The transverse-field Ising model on a polyhedron of 20 triangles and 3 quadrilaterals, at Γ = 1.5

With Pauli matrices on 15 sites, H = C − Γ Σ Xᵢ and C = Σ J ZᵢZⱼ over 36 bonds:
J = −1 on the path 1–2–…–15, 1–3, 1–5, 1–9, 2–4, 2–5, 3–9, 4–6, 4–9, 4–10, 5–8, 5–9, 6–11, 7–11, 7–12, 7–13, 7–15, 8–15, 10–15, 11–14, 11–15, 12–14, 13–15
Bound the lowest energy E₀.

Bounds are rounded outwards (lower ones down, upper ones up), and the values g(b) are rounded down before they are summed. Errors come from the printed bounds.

C is least, −36, in 2 configurations, such as all up. So −36 − 15×1.5 = −58.5 ≤ E₀ ≤ −36. Give each site half of its bonds' energy, of size at most ½Σ|J|. Xᵢ anticommutes with that, so E₀ ≥ −9×√(1.5² + 2²) − 6×√(1.5² + 3²) ≥ −42.625.

No off-diagonal element is positive, so E₀ ≥ min Hψ/ψ over configurations, for any ψ > 0 (Barta). Take ψ = r^(C/2) with r = 0.729. If flipping site i raises C by 2bᵢ, then Hψ/ψ = Σ g(bᵢ) with g(b) = −b/2 − 1.5×0.729ᵇ, which is at least −3.226 at b = 6, −2.424 at 4, −1.798 at 2, −1.5 at 0, −1.823 at −2, −3.312 at −4, −6.994 at −6. The worst configuration at each value of C:
C | configurations | down spins of the worst | Hψ/ψ
−36 | 2 | {} | 6g(6) + 9g(4) ≥ −41.172
−28 | 18 | {1} | 4g(6) + 8g(4) + 2g(2) + g(−4) ≥ −39.204
−24 | 44 | {4} | 3g(6) + 7g(4) + 4g(2) + g(−6) ≥ −40.832
−20 | 156 | {2,6} | 2g(6) + 7g(4) + 4g(2) + 2g(−4) ≥ −37.236
−16 | 528 | {1,4} | 3g(6) + 4g(4) + 4g(2) + 2g(0) + g(−4) + g(−6) ≥ −39.872
−12 | 1140 | {5,7} | 7g(4) + 4g(2) + 2g(0) + 2g(−6) ≥ −41.148
−8 | 2760 | {1,4,8} | g(6) + 5g(4) + 2g(2) + 4g(0) + 2g(−4) + g(−6) ≥ −38.56
−4 | 6186 | {3,5,7} | 4g(4) + 4g(2) + 4g(0) + g(−4) + 2g(−6) ≥ −40.188
0 | 9104 | {2,6,9,12} | g(6) + 6g(2) + 4g(0) + 3g(−4) + g(−6) ≥ −36.944
4 | 8058 | {3,5,7,10} | g(4) + 4g(2) + 6g(0) + 2g(−4) + 2g(−6) ≥ −39.228
8 | 3948 | {3,5,7,10,12} | 2g(2) + 8g(0) + g(−2) + 3g(−4) + g(−6) ≥ −34.349
12 | 824 | {1,4,8,11,13} | 10g(0) + 3g(−4) + 2g(−6) ≥ −38.924
So Barta's bound is E₀ ≥ −41.172.

The eigenvector certifies −39.66379 ≤ E₀ ≤ −39.66378. It has mean X ≈ 0.33, and weight ≈ 0.66 on the 2 minima of C. Optimized Barta and Rayleigh bounds, with sizes counted after symmetry, and errors from that upper end relative to the 3.66378 that it gains below −36:
  log ψ ∝ C (1 parameter): −41.160 (41%) and −38.938 (20%)
  a weight per bond (4 parameters): −40.594 (25%) and −39.019 (18%)
  + ZᵢZⱼ at distance 2 (11 parameters): −40.026 (9.9%) and −39.483 (4.9%)
  + all ZᵢZⱼ (15 parameters): −39.975 (8.5%) and −39.560 (2.8%)
  + any function of each bᵢ (23 parameters, 0.2 s): −39.690 (0.72%) and −39.650 (0.38%)
Minimizing ⟨H⟩ subject only to ⟨O†O⟩ ≥ 0 needs no enumeration. It gives −40.054 (11%; 48 moments) with O spanned by 1 and single Paulis, −40.054 (11%; 138 moments) with bond ZZ too and −39.679 (0.42%; 1125 moments, 3 s) with all bond strings.

The two simple lower bounds at other fields, each retuned:
Γ | anticommutation ≥ | r | Barta ≥ | E₀ ≤
0.25 | −36.21 | 0.53 | −36.22 | −36.10
1 | −39.10 | 0.675 | −38.44 | −37.62
3 | −57.91 | 0.8319 | −54.90 | −51.00
10 | −154.43 | 0.9485 | −152.54 | −151.00